Laser alignment of disilathiane at 10 GW/cm²

Treat disilathiane (SMILES [SiH3]S[SiH3]) as a rigid rotor with polarizabilities 14.31, 11.07 and 9.92 Å³ along its principal axes of inertia a, b and c (B3LYP/def2-SVPD), in a linearly polarized, nonresonant laser. With no angular momentum about the polarization, a state is a function of the polarization's direction n = (x, y, z) in that frame. In GHz, with L = −i n×∇ on the unit sphere, rounded rotational constants, a coupling of 0.3163 per Å³·GW/cm² and an isotropic shift dropped,

H = 9.77 L_x² + 2.64 L_y² + 2.19 L_z² − 13.9x² − 3.6y².

Ignoring nuclear spin, bound the ground level E, the distance δ to the lowest level that is odd under n → −n, and the alignment ⟨x²⟩. All claims are about this model, not about experiment.

Bounds, including derived ones, are rounded outwards (lower ones down, upper ones up). Percentages come from the printed numbers.

Write X = x², Y = y² and Z = z², so that X + Y + Z = 1. Since ‖(iL_x − w·yz)ψ‖² ≥ 0, L_x² ≥ w(Z − Y) − w²YZ for any real w, and cyclically for the other axes. The choices w = (−0.098, 1.563, −1.507) give

9.77 L_x² ≥ −0.95746(Z − Y) − 0.09383108YZ,
2.64 L_y² ≥ 4.12632(X − Z) − 6.44943816ZX,
2.19 L_z² ≥ −3.30033(Y − X) − 4.97359731XY,

so H ≥ U ≈ −6.4734X − 5.9429Y − 5.0838Z − 0.0938YZ − 6.4494ZX − 4.9736XY. A quadratic on a triangle is lowest at a corner, or at a stationary point of an edge or of the inside. The corners give −6.4734, −5.9429 and −5.0838, and the stationary points −7.4658 at (0.608, 0, 0.392), −7.4657 at (0.553, 0.447, 0) and −7.4656 at (0.571, 0.302, 0.127). Hence E ≥ −7.466, where the potential alone gives −13.9.

The table shows what each square is worth, with the other w's optimized again. If the w's add to zero, U is the local energy of the exponential of a quadratic form, as in Barta's method. Slack is the distance to the best upper bound below, −6.841710977, relative to the zero-point energy 7.06.

choice | bound | slack
all three free | −7.466 | 8.8%
sum zero: (−0.087, 1.6, −1.513) | −7.471 | 8.9%
without 9.77 L_x² | −7.507 | 9.4%
without 2.64 L_y² | −8.96 | 30%
without 2.19 L_z² | −8.67 | 26%

Here the third free parameter gains almost nothing over Barta's form.

From above, a constant has energy −17.5/3, so E ≤ −5.833, too high by 14% of the zero-point energy. To converge, keep the spherical harmonics of one parity up to degree J (Ritz's upper bound), and among the rest replace the potential by −13.9. That lowers H and leaves only degree J + 2 coupled, while higher degrees lie above 2.19(J + 4)(J + 5) − 13.9.

J (even, odd) | E | odd level | δ | time
0, 1 | [−7.5, −5.8] | [−4.74, −4.22] | [1.0, 3.3] | 10 ms
2, 3 | [−6.844, −6.827] | [−4.6259, −4.6236] | [2.201, 2.221] | 10 ms
4, 5 | [−6.841713, −6.841682] | [−4.6257019, −4.6256996] | [2.21598, 2.21602] | 10 ms
6, 7 | [−6.841710994, −6.841710977] | [−4.6257017361, −4.6257017348] | [2.21600, 2.21601] | 20 ms

This passes the three squares at J = 2. Without the laser δ would be 4.83, so it is now 0.46 of that. E is concave in the coefficient 13.9 of −x², with slope −⟨x²⟩. It is at least −6.79155 at 13.8 and −6.89202 at 14, and at most −6.84171 midway. So (−6.79155 + 6.84171)/0.1 ≤ ⟨x²⟩ ≤ (−6.84171 + 6.89202)/0.1, and the a axis of disilathiane has 0.5016 ≤ ⟨x²⟩ ≤ 0.5031. The last Ritz state has means (0.502, 0.254, 0.244) for (X, Y, Z), uncertified.

Gaps and ratios use the printed bounds unless stated. Intermediate decimals and uncertified values are each rounded from full precision.